A quantum dot of 23 unit cubes in three layers

Layer 1:
· · · · · ·
· · A · · ·
· · · B · ·
C · · · · ·
· · · · · ·
· · · · · ·

Layer 2:
· D E · · ·
· · F G · ·
· H I J K L
M N O P · ·
Q R · · · ·
· S · · · ·

Layer 3:
· · · · · ·
· · T · · ·
· U V · · ·
· W · · · ·
· · · · · ·
· · · · · ·

Layers are stacked along z, with x to the right and y up the page. Bound the lowest eigenvalue λ of the continuum −∇² in the union of A to W, with ψ = 0 on its surface. Then bound the probabilities of some well-occupied cubes.

Bounds, including those on probabilities, are rounded outwards (lower ones down, upper ones up). Gaps and the probabilities' ranges come from the printed bounds.

Enlarging the dot lowers λ, so the enclosing 6×6×3 box gives λ ≥ π²(1/36 + 1/36 + 1/9) ≥ 1.644. The ball of the same volume 23, with a radius just under 1.7642, lies lower too (Faber–Krahn), so λ ≥ π²/1.7642² ≥ 3.171. Along a wall-to-wall chord of length ℓ, the kinetic energy is at least π²/ℓ² per unit probability. Summed over the axis-parallel chords through a point, 1/ℓ² is 1/25 + 1/16 + 1/4 = 141/400 in H and I; 1/16 + 1/16 + 1/4 = 3/8 in N; 1/25 + 1/9 + 1/4 = 361/900 in J; 1/16 + 1/9 + 1/4 = 61/144 in F; 1/16 + 1/4 + 1/4 = 9/16 in M; 1/4 + 1/4 + 1/4 = 3/4 in U and V; and no less in A, B, C, D, E, G, K, L, O, P, Q, R, S, T and W. So λ ≥ 141π²/400 ≥ 3.479.

A plane section, which costs at least its own lowest level (certified separately), can replace two of the chords. Each cube then pays for its section and for the chord normal to it.

normal | sections and their lower bounds | a cheapest cube | λ ≥
x | AEFIOTV 4.14; HNRSUW 4.69; BGJP 8.10; CMQ 9.58; D, K, L 19.73 | I: 4.14 + π²/25 | 4.53
y | BHIJKLUV 4.65; CMNOPW 7.65; AFGT 8.10; DE, QR 12.33; S 19.73 | H: 4.65 + π²/16 | 5.26
z | DEFGHIJKLMNOPQRS 2.44; TUVW 8.58; A, B, C 19.73 | F: 2.44 + π²/9 | 3.53

The inscribed 2×3×1 box FGIJOP gives λ ≤ 49π²/36 ≤ 13.44. A better trial state mixes the normalized ground states of four boxes, each extended by zero: u₁ on HIJNOP (3×2×1, level 13.44), u₂ on FITV (1×2×2, level 14.81), u₃ on HIUV (2×1×2, level 14.81) and u₄ on HNUW (1×2×2, level 14.81). Where they overlap, (∫uᵢuⱼ, ∫∇uᵢ·∇uⱼ) is (0.136, 0.151) for u₁u₂; (0.291, 1.77) for u₁u₃; (0.214, 1.30) for u₁u₄; (0.360, 2.67) for u₂u₃ and u₃u₄. These are rounded to the safe side, and ψ = 10u₁ + 6u₂ + 8u₃ + 5u₄ has ∫ψ² ≥ 372.64 and ∫|∇ψ|² ≤ 4096.49, so λ ≤ 11.00.

Hersch's method gives each shared face its own number p, and adds p∫ψ² over that face to the energy on one side and −p∫ψ² on the other, which changes nothing in total. Each cube then separates into intervals with these Robin coefficients at their ends (∞ at walls), and λ is at least the lowest cube's level. The table gives each interval's two coefficients and its ground state, with rounded constants and coordinates measured within the cube, and adds up the exact levels, each rounded down.

cube | x ends: ground state | y | z | level ≥
A | (∞, ∞): sin(πx) | (∞, ∞): sin(πy) | (∞, −3.5): sinh(3.49z) | 9.86 + 9.86 − 12.21 = 7.51
B | (∞, ∞): sin(πx) | (∞, ∞): sin(πy) | (∞, −3.5): sinh(3.49z) | 9.86 + 9.86 − 12.21 = 7.51
C | (∞, ∞): sin(πx) | (∞, ∞): sin(πy) | (∞, −3.5): sinh(3.49z) | 9.86 + 9.86 − 12.21 = 7.51
D | (∞, −3.5): sinh(3.49x) | (∞, ∞): sin(πy) | (∞, ∞): sin(πz) | −12.21 + 9.86 + 9.86 = 7.51
E | (3.5, ∞): sin(2.52(1−x)) | (−2.9, ∞): sinh(2.88(1−y)) | (∞, ∞): sin(πz) | 6.34 − 8.31 + 9.86 = 7.89
F | (∞, 1.8): sin(2.25x) | (−0.9, 2.9): sinh(0.608(1−y) + 0.21) | (3.5, 1.1): sin(1.70z + 0.45) | 5.04 − 0.37 + 2.87 = 7.54
G | (−1.8, ∞): sinh(1.68(1−x)) | (−0.7, ∞): sin(0.921(1−y)) | (∞, ∞): sin(πz) | −2.82 + 0.84 + 9.86 = 7.88
H | (∞, −0.5): sin(1.17x) | (0.4, ∞): sin(1.79(1−y)) | (∞, 0.3): sin(1.74z) | 1.35 + 3.20 + 3.03 = 7.58
I | (0.5, 1): cos(1.14x − 0.41) | (1.4, 0.9): cos(1.37y − 0.79) | (∞, 1.2): sin(2.09z) | 1.29 + 1.88 + 4.37 = 7.54
J | (−1, 3.4): sinh(0.751(1−x) + 0.22) | (1.8, 0.7): cos(1.38y − 0.92) | (3.5, ∞): sin(2.52(1−z)) | −0.57 + 1.91 + 6.34 = 7.68
K | (−3.4, 3.5): sinh(3.40(1−x) + 2.1) | (∞, ∞): sin(πy) | (∞, ∞): sin(πz) | −11.56 + 9.86 + 9.86 = 8.16
L | (−3.5, ∞): sinh(3.49(1−x)) | (∞, ∞): sin(πy) | (∞, ∞): sin(πz) | −12.21 + 9.86 + 9.86 = 7.51
M | (∞, −2): sinh(1.92x) | (1.8, ∞): sin(2.25(1−y)) | (3.5, ∞): sin(2.52(1−z)) | −3.67 + 5.04 + 6.34 = 7.71
N | (2, 0.9): cos(1.48x − 0.93) | (2.4, −0.4): sin(0.783y + 0.32) | (∞, 1.5): sin(2.17z) | 2.19 + 0.61 + 4.72 = 7.52
O | (−0.9, 0.7): cosh(0.941(1−x) + 0.96) | (∞, −1.4): sinh(1.14y) | (∞, ∞): sin(πz) | −0.89 − 1.31 + 9.86 = 7.66
P | (−0.7, ∞): sin(0.921(1−x)) | (∞, −1.8): sinh(1.68y) | (∞, ∞): sin(πz) | 0.84 − 2.82 + 9.86 = 7.88
Q | (∞, −0.8): sin(0.759x) | (∞, −1.8): sinh(1.68y) | (∞, ∞): sin(πz) | 0.57 − 2.82 + 9.86 = 7.61
R | (0.8, ∞): sin(1.96(1−x)) | (3.5, −2.4): sinh(2.39y + 0.84) | (∞, ∞): sin(πz) | 3.83 − 5.73 + 9.86 = 7.96
S | (∞, ∞): sin(πx) | (∞, −3.5): sinh(3.49y) | (∞, ∞): sin(πz) | 9.86 − 12.21 + 9.86 = 7.51
T | (∞, ∞): sin(πx) | (−1.6, ∞): sinh(1.43(1−y)) | (−1.1, ∞): sinh(0.553(1−z)) | 9.86 − 2.04 − 0.31 = 7.51
U | (∞, −0.5): sin(1.17x) | (1.2, ∞): sin(2.09(1−y)) | (−0.3, ∞): sin(1.35(1−z)) | 1.35 + 4.37 + 1.82 = 7.54
V | (0.5, ∞): sin(1.84(1−x)) | (∞, 1.6): sin(2.20y) | (−1.2, ∞): sinh(0.790(1−z)) | 3.37 + 4.83 − 0.63 = 7.57
W | (∞, ∞): sin(πx) | (∞, −1.2): sinh(0.790y) | (−1.5, ∞): sinh(1.29(1−z)) | 9.86 − 0.63 − 1.66 = 7.57

Hence λ ≥ 7.51, set by A, B, C, D, L, S and T, which beats the planes' 5.26. Subdividing tightens this. Each row below uses the optimal p on its grid for the lower bound, and Rayleigh–Ritz with piecewise triquadratic functions for the upper one. Graded parts grow as 1:3:5 from both ends.

parts per side | numbers p | functions | lower | upper | gap/upper | time
1 | 29 | 59 | 7.59 | 9.37 | 19% | 10 ms
2 equal | 392 | 903 | 8.12 | 9.14 | 11% | 80 ms
4 equal | 3776 | 9359 | 8.55 | 9.04 | 5.4% | 1.0 s
4 graded | 3776 | 9359 | 8.66 | 9.01 | 3.9% | 1.0 s
6 graded | 13464 | 34199 | 8.81 | 8.99 | 2.0% | 8.9 s

Add a potential ±v where the ground state has probability P. As a trial state it gives λ(±v) ≤ λ ± vP, so with λ ≤ 8.99, Hersch's lower bounds on λ(+v) and λ(−v) confine P.

place | v | λ(+v) ≥ | λ(−v) ≥ | proved range of P | best trial state
I | 5 | 9.74 | 6.61 | 15.0% to 47.6% | 31.3%
H | 5 | 9.10 | 7.63 | 2.2% to 27.2% | 13.6%
V | 5 | 9.04 | 7.87 | 1.0% to 22.4% | 10.1%